Counting the levels of a potential that changes its power

In the continuum in three dimensions, H = −∇² + V(r) (ħ = 1, mass ½), with V(r) = 4r√(1 + r). For E = 30, 24 and 17, limit the number N(ℓ) of levels below E with angular momentum ℓ, and the total Σ(2ℓ + 1)N(ℓ).

Limits and their constants are rounded outwards to the digits shown (lower ones down, upper ones up), before being turned into whole counts. The tables' limits and the percentages come from the printed numbers.

In t = ln r, N(ℓ) counts the levels of −d²/dt² − q below −λ², where λ = ℓ + ½ and q = r²(E − V). At E = 30, q = 30r² − 4r³√(1 + r), which peaks at r ≈ 2.4 and vanishes at 3.53. As q ≤ 70.86 ≤ 8.5², only ℓ ≤ 7 can count (Hardy). Each nodal interval needs its own share of ∫q₊^p dt, where q₊ = max(q, 0) (Bargmann for p = 1, otherwise Glaser–Martin–Grosse–Thirring):
∫q₊ dt ≈ 75.458, times 1/2, gives N ≤ 37.73/λ
∫q₊² dt ≈ 3588.2, times 3/16, gives N ≤ 672.8/λ³
∫q₊⁴ dt ≈ 1.2397×10⁷, times 945/8192, gives N ≤ 1431000/λ⁷
∫√q₊ dt ≈ 13.930, times 2/π, gives N ≤ 8.87, as V is monotonic (Calogero–Cohn)
Solvable wells in t, with y ∝ r^b, give both limits. Morse's c + A(2y − y²) has ⌈(√A − √(λ² − c))/|b| − ½⌉ levels. A negative count means none. Interval arithmetic proves:
(a) Aimed at ℓ = 0, y = (r/2.4)² allows q ≥ 70(2y − y²), so N ≥ ⌈3.683 − λ/2⌉.
(b) Aimed at ℓ = 0, y = (r/2.4)^(3/2) allows q ≤ 72(2y − y²), so N ≤ ⌈5.157 − 2λ/3⌉.
The table has the three integral limits that depend on λ, which are to be rounded down, and the lettered ones, which are to be rounded up. Then come the range that all the limits prove, Calogero and Cohn's included, and the true N from a validated node count.
ℓ | p=1 | p=2 | p=4 | (a) | (b) | proved | N
0 | 75.5 | 5390 | 184000000 | 3.43 | 4.83 | 4–5 | 4
1 | 25.2 | 200 | 83800 | 2.93 | 4.16 | 3–5 | 4
2 | 15.1 | 43.1 | 2350 | 2.43 | 3.50 | 3–4 | 3
3 | 10.8 | 15.7 | 223 | 1.93 | 2.83 | 2–3 | 3
4 | 8.39 | 7.39 | 38.3 | 1.43 | 2.16 | 2–3 | 2
5 | 6.86 | 4.05 | 9.40 | 0.93 | 1.50 | 1–2 | 2
6 | 5.81 | 2.45 | 2.92 | 0.43 | 0.83 | 1 | 1
7 | 5.04 | 1.60 | 1.08 | −0.07 | 0.16 | 0–1 | 0
The total, 105, is bracketed by 4 + 9 + 15 + 14 + 18 + 11 + 13 = 84 and 5 + 15 + 20 + 21 + 27 + 22 + 13 + 15 = 138. For ℓ ≤ 7, Bargmann alone allows 573, and all the integrals 276. Numerically, as λ rises from ½, N drops at λ ≈ 1.83, 3.74, 5.62 and 7.49. These have Σλ ≈ 18.68 and Σλ³ ≈ 656.1, which are 50% and 98% of their Lieb–Thirring limits, 37.73 and 672.8.

At E = 24, q = 24r² − 4r³√(1 + r), which peaks at r ≈ 2.1 and vanishes at 3.00. As q ≤ 40.68 ≤ 6.5², only ℓ ≤ 5 can count. The integrals are about 43.390, 1184.7, 1349100 and 10.569, so N ≤ 21.70/λ, 222.2/λ³, 155700/λ⁷ and 6.73.
(a) Aimed at ℓ = 0, y = (r/2.1)² allows q ≥ 40(2y − y²), so N ≥ ⌈2.662 − λ/2⌉.
(b) Aimed at ℓ = 0, y = (r/2)^(3/2) allows q ≤ 41(2y − y²), so N ≤ ⌈3.769 − 2λ/3⌉.
ℓ | p=1 | p=2 | p=4 | (a) | (b) | proved | N
0 | 43.4 | 1780 | 20000000 | 2.41 | 3.44 | 3–4 | 3
1 | 14.5 | 65.9 | 9120 | 1.91 | 2.77 | 2–3 | 3
2 | 8.68 | 14.3 | 256 | 1.41 | 2.11 | 2–3 | 2
3 | 6.20 | 5.19 | 24.2 | 0.91 | 1.44 | 1–2 | 2
4 | 4.83 | 2.44 | 4.17 | 0.41 | 0.77 | 1 | 1
5 | 3.95 | 1.34 | 1.03 | −0.09 | 0.11 | 0–1 | 0
The total, 45, is bracketed by 3 + 6 + 10 + 7 + 9 = 35 and 4 + 9 + 15 + 14 + 9 + 11 = 62.

At E = 17, q = 17r² − 4r³√(1 + r), which peaks at r ≈ 1.6 and vanishes at 2.33. As q ≤ 17.11 ≤ 4.5², only ℓ ≤ 3 can count. The integrals are about 18.294, 210.02, 42274 and 6.8703, so N ≤ 9.147/λ, 39.38/λ³, 4877/λ⁷ and 4.38.
(a) Aimed at ℓ = 0, y = (r/1.6)² allows q ≥ 17(2y − y²), so N ≥ ⌈1.561 − λ/2⌉.
(b) Aimed at ℓ = 0, y = (r/1.6)^(3/2) allows q ≤ 0.11 + 17(2y − y²), so N ≤ ⌈2.249 − 2√(λ² − 0.11)/3⌉.
ℓ | p=1 | p=2 | p=4 | (a) | (b) | proved | N
0 | 18.3 | 316 | 625000 | 1.31 | 1.9996 | 2 | 2
1 | 6.10 | 11.7 | 286 | 0.81 | 1.28 | 1–2 | 1
2 | 3.66 | 2.53 | 7.991 | 0.31 | 0.60 | 1 | 1
3 | 2.62 | 0.92 | 0.76 | −0.19 | −0.07 | 0 | 0
The total, 10, is bracketed by 2 + 3 + 5 = 10 and 2 + 6 + 5 = 13.